Sturmian bounds for H₆⁵⁺ as a piece of the face-centred cubic lattice

Nuclei 1–6, each of charge 1, are fixed at (0,0,0), (1,0,1), (2,0,0), (2,1,1), (3,0,1) and (4,1,1), in units of 2.5/√2. An electron in ℝ³, at distances r₁, …, r₆ from them, has H = −½Δ − 1/r₁ − … − 1/r₆ in atomic units. We enclose its ground energy E.

Bounds are rounded outwards (lower ones down, upper ones up), and the ratios Mv/v up for E's lower bound and down for its upper one. Gaps and percentages of −E come from the printed bounds.

The point group C₂ makes the sites within {1,6}, {2,5} and {3,4} equivalent. The table gives the distances Rᵢⱼ, the potential of the other charges Zⱼ, and ⟨H⟩ (rounded up) in each nucleus's own 1s orbital. Distances, overlaps and matrices are shown rounded, but used unrounded.
site | to 1 | to 2 | to 3 | to 4 | to 5 | to 6 | Σ Zⱼ/Rᵢⱼ | 1s energy
1 | 0 | 2.5 | 3.54 | 4.33 | 5.59 | 7.5 | 1.23 | −1.71
2 | 2.5 | 0 | 2.5 | 2.5 | 3.54 | 5.59 | 1.66 | −2.13
3 | 3.54 | 2.5 | 0 | 2.5 | 2.5 | 4.33 | 1.71 | −2.18
Site 3 gives E ≤ −2.18, and merging all 6 units of charge gives E ≥ −18.

In the inner product of −½Δ + k²/2, k/rᵢ = Σₙ Pᵢₙ/n, where Pᵢₙ projects on the n² Sturmians of shell n about site i (hydrogen orbitals, all with exponent k). So H ≥ −k²/2 exactly when K = Σ ZᵢPᵢₙ/n is at most k (Birman–Schwinger). Past shell N, replacing 1/n by 1/(N+1) raises K and gives a lower bound on E, while replacing it by 0 gives an upper bound. As Σₙ Pᵢₙ = 1, either leaves a finite matrix.

For N = 1, K ≤ 3 + ½Σ ZᵢPᵢ₁, and that sum's nonzero eigenvalues are those of Mᵢⱼ = S(Rᵢⱼ)Zⱼ, with the overlap S(R) = (1+kR)e^(−kR). For a positive v, the top one lies between the least and greatest (Mv)ᵢ/vᵢ (Collatz–Wielandt). At k = 3.55, S(2.5) = 0.0014 and the rest are under 0.0005. With v = 1 the greatest ratio is 1.005. So K ≤ 3 + 1.005/2 ≤ 3.55, and E ≥ −6.30125.
For the upper bound, K ≥ Σ ZᵢPᵢ₁. At k = 1.4, S(2.5) = 0.136, S(3.54) = 0.042, S(4.33) = 0.016, S(5.59) = 0.0035 and the rest are under 0.0005. Here are M, with its columns summed over equivalent sites, and a v:
M | 1,6 | 2,5 | 3,4 | v | Mv/v
1 | 1.000 | 0.139 | 0.059 | 4 | 1.411
2 | 0.139 | 1.042 | 0.272 | 8 | 1.417
3 | 0.059 | 0.272 | 1.136 | 9 | 1.403
So K reaches 1.403 ≥ 1.4, and E ≤ −0.98.

More shells, with k tuned, give these bounds in interval arithmetic. Only functions invariant under C₂ are needed, as the ground state is positive.
N | functions | tail 6/(N+1) | lower | upper | gap/(−E) | time
1 | 3 | 3 | −6.14 | −0.98 | 210% | 20 ms
2 | 15 | 2 | −3.62 | −1.44 | 89% | 20 ms
3 | 42 | 3/2 | −2.81 | −1.87 | 38% | 10 ms
4 | 90 | 6/5 | −2.59 | −2.13 | 19% | 30 ms
6 | 273 | 6/7 | −2.486 | −2.388 | 4.0% | 70 ms
8 | 612 | 2/3 | −2.470 | −2.442 | 1.1% | 0.3 s
12 | 1950 | 6/13 | −2.4631 | −2.4551 | 0.33% | 4.7 s
From N = 8 to 12 the gap falls like N^−3.1. The upper bound passes site 3's −2.18 by N = 6. An uncertified Ritz calculation in 294 Gaussians gives −2.4602.

A cut only misprices the weight beyond it. Here, uncertified, are the N = 12 trial state's weights ⟨Pᵢₙ⟩ in percent, the Gaussians' ⟨1/rᵢ⟩ = −∂E/∂Zᵢ, and the same derivative of the N = 2 lower bound.
site | n=1 | 2 | 3 | 4 | 5 | 6 | 7 | n>7 | ⟨1/rᵢ⟩ | at N=2
1 | 0.4 | 1.9 | 7.8 | 19.6 | 27.4 | 22.1 | 11.0 | 9.8 | 0.274 | 0.896
2 | 12.1 | 19.6 | 28.7 | 25.4 | 9.0 | 1.7 | 1.1 | 2.4 | 0.540 | 1.20
3 | 21.5 | 28.6 | 29.0 | 15.1 | 2.6 | 1.1 | 0.6 | 1.5 | 0.673 | 1.33
So ⟨−½Δ⟩ ≈ −2.460 + 2×0.274 + 2×0.540 + 2×0.673 ≈ 0.51. Cutting only some sites from 8 shells to 2 drops the lower bound from −2.470 to −2.909 for {1,6} (18% of −E), −2.632 for {2,5} (6.6%) and −2.573 for {3,4} (4.2%).

Taking one nucleus away, with the others fixed, releases its repulsion less the rise in E:
removed | N | new E | repulsion lost | net energy released
1 | 8 | [−2.211, −2.193] | [1.2260, 1.2261] | [0.955, 0.982]
2 | 8 | [−2.051, −2.023] | [1.6617, 1.6618] | [1.221, 1.258]
3 | 8 | [−1.957, −1.926] | [1.7137, 1.7138] | [1.176, 1.216]
Losing nucleus 2 provably releases most among these.